Ground-state positivity for five Pauli strings on two qubits

Each site has a spin ½ with Pauli matrices X, Y, Z, and a string is a product of these. Without a trial state, bound ⟨O⟩ from below in every ground state, for
  (a) H = −Z₂ + Z₁X₂ + 3Y₁X₂ − X₁Z₂ + 2Z₁Z₂
    O = −Y₁X₂
  (b) H = 3Z₂ + 3Z₁X₂ + 2Y₁X₂ + 3X₁Z₂ − 2Z₁Z₂
    O = Z₁Z₂
  (c) H = 3Z₂ − 4Z₁X₂ − 3Y₁X₂ + 2X₁Z₂ − Z₁Z₂
    O = −Z₂
  (d) H = −Z₂ + 3Z₁X₂ + 3Y₁X₂ + 4X₁Z₂ + 2Z₁Z₂
    O = −X₁Z₂

Lower bounds are rounded down. Percentages come from the rounded numbers as printed.

(a) No operator A can lower a ground state's energy E₀, so ⟨A†[H, A]⟩ = ⟨A†(H − E₀)A⟩ ≥ 0. Write Re for the Hermitian part. A commutator with H has mean 0 in any eigenstate. Take
  A₁ = 7Z₂ + 8iY₁Y₂ − iZ₁Y₂
    [H, A₁] = −16Y₁X₂ + 2Z₁X₂ − 14iZ₁Y₂ − 46Z₂ − 42iY₁Y₂ − 4X₂
    Re(A₁†[H, A₁]) = −644 + 130Z₂ − 52Z₁X₂ − 662Y₁X₂ − 4Z₁Z₂ + 32Y₁Z₂
  i[H, Y₁Y₂]/2 = −Y₁X₂ − 3Z₂, whose mean is 0
  i[H, X₁]/2 = −Y₁X₂ + 3Z₁X₂ − 2Y₁Z₂, whose mean is 0
Let W = Re(A₁†[H, A₁]) + 43(i[H, Y₁Y₂]/2) + 16(i[H, X₁]/2), and compare it with O term by term:
operator | coefficient in W | in 721·O
Y₁X₂ | −662 + 43·(−1) + 16·(−1) = −721 | −721
Z₂ | 130 + 43·(−3) = 1 | 0
Z₁X₂ | −52 + 16·3 = −4 | 0
Z₁Z₂ | −4 | 0
Y₁Z₂ | 32 + 16·(−2) = 0 | 0
1 | −644 | 0
So 721·O = W + 644 − Z₂ + 4Z₁X₂ + 4Z₁Z₂. As ⟨W⟩ ≥ 0 and no string's mean exceeds 1 in size, ⟨O⟩ ≥ (644 − 1 − 4 − 4)/721 = 635/721 ≥ 0.8807.

Numerically (uncertified) the mean is 0.927, of which the bound proves 95%.

(b) Take
  A₁ = Y₁ − 3iX₁Z₂
    [H, A₁] = −6iX₁X₂ + 6iZ₁Z₂ + 4iX₁Z₂ − 12Y₁
    Re(A₁†[H, A₁]) = −24 − 6Z₁X₂ − 6X₁Z₂ + 40Z₁Z₂
Let W = Re(A₁†[H, A₁]):
operator | in W | in 40·O
Z₁Z₂ | 40 | 40
Z₁X₂ | −6 | 0
X₁Z₂ | −6 | 0
1 | −24 | 0
So 40·O = W + 24 + 6Z₁X₂ + 6X₁Z₂. Thus ⟨O⟩ ≥ (24 − 6 − 6)/40 = 3/10 = 0.3.

Numerically the mean is 0.446, of which the bound proves 67%.

(c) Take
  A₁ = 3Y₂ − 4iZ₁ − 2iY₁ − 6X₁Y₂
    [H, A₁] = 6iX₂ + (8 − 24i)Z₁Z₂ + (−16 − 18i)Y₁Z₂ + (−8 + 24i)X₁X₂ + 6iZ₁X₂ + 4X₁Z₂
    Re(A₁†[H, A₁]) = 6Z₂ − 64Z₁X₂ + 26Y₁X₂ − 44X₁Z₂ + 26Z₁Z₂ − 24X₂ − 16Y₁Z₂
  A₂ = 3Y₂ + 3iX₂ + 4iZ₁Z₂ + 3iY₁Z₂ − 2iX₁X₂ + iZ₁X₂
    [H, A₂] = −18iX₂ − 58Y₂ − 24iZ₁Z₂ − 18iY₁Z₂ − 12iX₁X₂ + 6iZ₁X₂
    Re(A₂†[H, A₂]) = −348 − 228Z₂ + 304Z₁X₂ + 228Y₁X₂ + 80X₁Z₂ − 40Z₁Z₂
  i[H, Z₁Y₂]/2 = 3Z₁X₂ + 4Z₂ − X₂, whose mean is 0
  i[H, Y₁Y₂]/2 = 3Y₁X₂ + 3Z₂, whose mean is 0
Let W = 2Re(A₁†[H, A₁]) + Re(A₂†[H, A₂]) − 57(i[H, Z₁Y₂]/2) − 92(i[H, Y₁Y₂]/2):
operator | in W | in 720·O
Z₂ | 2·6 − 228 − 57·4 − 92·3 = −720 | −720
Z₁X₂ | 2·(−64) + 304 − 57·3 = 5 | 0
Y₁X₂ | 2·26 + 228 − 92·3 = 4 | 0
X₁Z₂ | 2·(−44) + 80 = −8 | 0
Z₁Z₂ | 2·26 − 40 = 12 | 0
X₂ | 2·(−24) − 57·(−1) = 9 | 0
Y₁Z₂ | 2·(−16) = −32 | 0
1 | −348 | 0
So 720·O = W + 348 − 5Z₁X₂ − 4Y₁X₂ + 8X₁Z₂ − 12Z₁Z₂ − 9X₂ + 32Y₁Z₂. Thus ⟨O⟩ ≥ (348 − 5 − 4 − 8 − 12 − 9 − 32)/720 = 139/360 ≥ 0.3861.

Numerically the mean is 0.527, of which the bound proves 73%.

(d) Squares have nonnegative means in any state. Take
  A₁ = 6X₂ − 7iX₁Y₂
    [H, A₁] = −12iY₂ + 14X₁X₂ + 48iX₁Y₂ − 56X₂ + 24iZ₁Y₂
    Re(A₁†[H, A₁]) = −672 + 170Z₂ + 168X₁ − 680X₁Z₂ − 144Z₁Z₂
  A₂ = 3Z₁Z₂ − 2X₁ + 4iY₁
    A₂†A₂ = 29 + 24X₁Z₂ + 16Z₁
  A₃ = 9 + 8X₁Z₂ − 2Z₂ + 4Z₁Z₂ − 3X₁
    A₃² = 174 + 156X₁Z₂ − 84Z₂ + 72Z₁Z₂ − 86X₁ − 16Z₁
Let W = Re(A₁†[H, A₁]) + 2A₂†A₂ + 2A₃²:
operator | in W | in 320·O
X₁Z₂ | −680 + 2·24 + 2·156 = −320 | −320
Z₂ | 170 + 2·(−84) = 2 | 0
X₁ | 168 + 2·(−86) = −4 | 0
Z₁Z₂ | −144 + 2·72 = 0 | 0
Z₁ | 2·16 + 2·(−16) = 0 | 0
1 | −672 + 2·29 + 2·174 = −266 | 0
So 320·O = W + 266 − 2Z₂ + 4X₁. Thus ⟨O⟩ ≥ (266 − 2 − 4)/320 = 13/16 = 0.8125.

Numerically the mean is 0.928, of which the bound proves 88%.